Free energy of the Ising antiferromagnet on the dice lattice

The infinite dice lattice has sites A, B and C in each cell (x,y). The bonds are A–B, A–B(−1,0), A–B(0,−1), B–C, B–C(−1,0), B–C(0,−1) and their translates, where a bare letter means cell 0. Each site has a spin + or −, and δᵢⱼ is 1 for equal spins and 0 otherwise. The Boltzmann weight has a factor (2/5)^δᵢⱼ for each bond. Up to a shift of the energy's zero, that is H = −ΣJσᵢσⱼ with βJ = −0.458. Z sums these weights on a box of N sites with free boundaries. Bound p = lim (ln Z)/N, which is −βf per site.

Bounds are rounded outwards (lower ones down, upper ones up). Gaps and percentages come from the printed numbers.

Give the states +, − independent probabilities (14/15, 1/15) on A and C; (1/89, 88/89) on B. By Gibbs–Bogoliubov, p is at least any state's entropy plus its mean log weight, here 0.18382 + 0.15281 ln(2/5), so p ≥ 0.0438.

Order the sites by y, then x, then letter, and write the weight as a product of one factor W per site, which depends on that site and on a few earlier ones, its shield. Summing over the last site turns its W into a number R(shield), and so on backwards, so each site multiplies Z by between min R and max R. Moving a positive factor from some sites in one W to their translates in another leaves p unchanged, and can make R more even. Each site is numbered 0, and its shield 1, 2, … is the first k of its list, but always includes those before the semicolon, with which it interacts.
A: B(−1,0), B(0,−1); C(−1,0), C(0,−1), B(1,−1), C(1,−1), B(2,−1), C(2,−1), C(−2,0), B(3,−1), B(−2,0)
B: A, C(−1,0), C(0,−1); B(1,−1), C(1,−1), B(2,−1), B(−1,0), C(2,−1), C(−2,0), B(3,−1), B(−2,0)
C: B; C(1,−1), B(2,−1), B(1,−1), C(2,−1), C(−1,0), B(3,−1), B(−1,0), C(3,−1), C(−2,0), B(4,−1)
Shield states are listed up to reversing all spins.

With nothing moved, only the sites that interact with site 0 matter.
A: W = (2/5)^(δ₀₁ + δ₀₂), so R(++) = 4/25 + 1 = 29/25, R(+−) = 2×2/5 = 4/5.
B: W = (2/5)^(δ₀₁ + δ₀₂ + δ₀₃), so R(+++) = 8/125 + 1 = 133/125, R(++−) = R(+−+) = R(+−−) = 4/25 + 2/5 = 14/25.
C: W = (2/5)^δ₀₁, and R = 2/5 + 1 = 7/5 always.
Hence 4/5 × 14/25 × 7/5 ≤ e^(3p) ≤ 29/25 × 133/125 × 7/5, and −0.156 ≤ p ≤ 0.183.

At k = 4, move factors from 1,2 of A to 0,4 of B; 1,3 of A to 1,0 of C; 2,3 of A to 4,0 of C; 1,2 of B to 0,3 of A; 1,3 of B to 0,4 of A and 2,3 of B to 0,2 of C.
A: W = (2/5)^(δ₀₁ + δ₀₂) · (7/9)^δ₁₂ · (9/8)^(δ₁₃ + δ₂₃) · (4/3)^(δ₀₃ + δ₀₄), so R(++++) = 0.280 + 0.984 = 1.264, R(+++−) = 0.210 + 1.313 = 1.523, R(++−+) = 0.166 + 1.037 = 1.203, R(++−−) = 0.124 + 1.383 = 1.507, R(+−++) = R(+−−−) = 0.800 + 0.450 = 1.250, R(+−+−) = R(+−−+) = 2×0.600 = 1.200.
B: W = (2/5)^(δ₀₁ + δ₀₂ + δ₀₃) · (9/7)^δ₀₄ · (3/4)^(δ₁₂ + δ₁₃ + δ₂₃), so R(++++) = 0.0347 + 0.4219 = 0.4566, R(+++−) = 0.0270 + 0.5424 = 0.5694, R(++−+) = R(+−++) = R(+−−−) = 0.1543 + 0.3000 = 0.4543, R(++−−) = R(+−+−) = R(+−−+) = 0.1200 + 0.3857 = 0.5057.
C: W = (2/5)^δ₀₁ · (8/9)^(δ₀₁ + δ₀₄) · (4/3)^δ₀₂, so R(++++) = R(++−+) = 0.421 + 1 = 1.421, R(+++−) = R(++−−) = 0.474 + 0.889 = 1.363, R(+−++) = R(+−−+) = 0.316 + 1.333 = 1.649, R(+−+−) = R(+−−−) = 0.356 + 1.185 = 1.541.
Hence, rounding outwards, 1.200 × 0.4542 × 1.362 ≤ e^(3p) ≤ 1.523 × 0.5695 × 1.650, and −0.100 ≤ p ≤ 0.120.

Next, arbitrary moved factors are optimized for each side separately, the lower one by a local search, which tries breaking the symmetry only up to k = 9. The upper bound is then the Markov entropy decomposition, which replaces the entropy per site by that of a site given its shield. Gaps are relative to Δ = p + 0.2231, the gain over uniformly random states, which is 0.275 at the midpoint of the best bounds.
k | shield states | p ≥ | p ≤ | gap/Δ | time
1 | 7 | 0.047 | 0.183 | 49% | 0.1 s
2 | 8 | 0.048 | 0.134 | 31% | 0.1 s
3 | 12 | 0.048 | 0.123 | 27% | 0.1 s
4 | 24 | 0.049 | 0.085 | 13% | 0.2 s
5 | 48 | 0.049 | 0.071 | 8.0% | 0.4 s
7 | 192 | 0.049 | 0.062 | 4.7% | 0.5 s
9 | 768 | 0.0496 | 0.0571 | 2.7% | 4 s
11 | 3,072 | 0.0496 | 0.0548 | 1.9% | 21 s

Adding C(0,−1) for A, B(1,−1) for B and B(1,−1) for C at k = 4 divides the gap by 2.1, while adding C(−1,0) for A and B(2,−1) for C at k = 3 removes 13% of it. The table's best lower bound uses factors that break the symmetry as the product state does. The symmetric ones found give only 0.008. The Bethe approximation, 0.0494, lies 0.073% of Δ below the best lower bound. At k = 7, the upper bound is 0.183 with nothing moved, no better with one-site factors, 0.064 with pairs, no better with triples and 0.062 with four-site factors, as with all factors.

The local distribution that attains the k = 11 upper bound has, uncertified, ⟨δᵢⱼ⟩ = 0.113, against 0.076 in the product state. With the weight (2/5)^(δᵢⱼ) changed to w^(δᵢⱼ), w = 1/3 gives p ≤ 0.0274 and w = 12/25 gives p ≤ 0.1177. As p is convex in ln w, with slope 2⟨δᵢⱼ⟩, chords to p ≥ 0.0496 prove 0.06 ≤ ⟨δᵢⱼ⟩ ≤ 0.19, averaged over bonds. For the entropy s = p − 2⟨δᵢⱼ⟩ ln(2/5) that means 0.15 ≤ s ≤ 0.41, out of ln 2 = 0.693.